Smearing bounds for an electron gas

Point charges Z fill space on a rigid background of charge density −3/(4πr_s³), with Coulomb forces, in Hartree units. We bound the ground-state energy per particle, ε, at r_s = 0.5, 2, 20 and 150.

Species | Fixed share | Z | Principal masses | Statistics
A | 1 | 1 | 1, 1, 2 | Fermi, four flavours

Bounds are rounded outwards (lower ones down, upper ones up) unless marked "about". Gaps come from the printed numbers.

Following Lieb and Narnhofer, smear each charge over a radius R, with a share Q(y) of it within yR. By Newton's theorem that lowers the repulsion, and with the self-energies Z²α/R added the electrostatic energy is positive. Here α = (1 + ∫₀¹Q²/y² dy)/2. The background costs ZβR²/(2r_s³) more, with β = ∫₀¹y² dQ. The best R = r_s∛(Zα/β) bounds the potential energy by −cZ^(5/3)/r_s, where c = (3/2)∛(α²β).

(a) The density ∝ (1 − y)/y² has Q = 2y − y², so Q²/y² = 4 − 4y + y². Then 2α = 1 + 4 − 2 + 1/3 = 10/3, and β = 2/3 − 1/2 = 1/6. So ∛(α/β) = 2.154 and c ≤ 1.1604.

(b) The density ∝ y(1 + y³) has Q = (7/11)y⁴ + (4/11)y⁷, so Q²/y² = (49/121)y⁶ + (56/121)y⁹ + (16/121)y¹². Then 2α = 1 + 7/121 + 28/605 + 16/1573 = 8764/7865, and β = 14/33 + 28/99 = 70/99. So ∛(α/β) = 0.9236 and c ≤ 0.9049.

(c) The density ∝ (1 + 3y²)(1 − y⁴)/y has Q = (12/17)y² + (18/17)y⁴ − (4/17)y⁶ − (9/17)y⁸, so Q²/y² = (144/289)y² + (432/289)y⁴ + (228/289)y⁶ − (360/289)y⁸ − (308/289)y¹⁰ + (72/289)y¹² + (81/289)y¹⁴. Then 2α = 1 + 48/289 + 432/1445 + 228/2023 − 40/289 − 28/289 + 72/3757 + 27/1445 = 181504/131495, and β = 6/17 + 12/17 − 3/17 − 36/85 = 39/85. So ∛(α/β) = 1.146 and c ≤ 0.9036.

The uniform ball has α = β = 3/5 and c = 9/10, the best of these. Ideal Fermi seas, with the masses' geometric mean, bound the kinetic energy by about 0.55248/r_s². From above, fermions take the best of a Fermi sea, a polarized one and a polarized determinant of Gaussians on a bcc lattice.

r_s | 0.5 | 2 | 20 | 150
ε ≥, (a) | −0.111 | −0.4421 | −0.05664 | −0.007712
ε ≥, (b) | 0.400 | −0.3144 | −0.04387 | −0.006009
ε ≥, (c) | 0.402 | −0.3137 | −0.04380 | −0.006000
ε ≥, uniform balls | 0.409 | −0.3119 | −0.04362 | −0.005976
ε ≤ | 1.491 (sea) | −0.0418 (sea) | −0.02951 (crystal) | −0.005227 (crystal)
best gap/(0.9/r_s) | 60% | 60% | 31% | 12%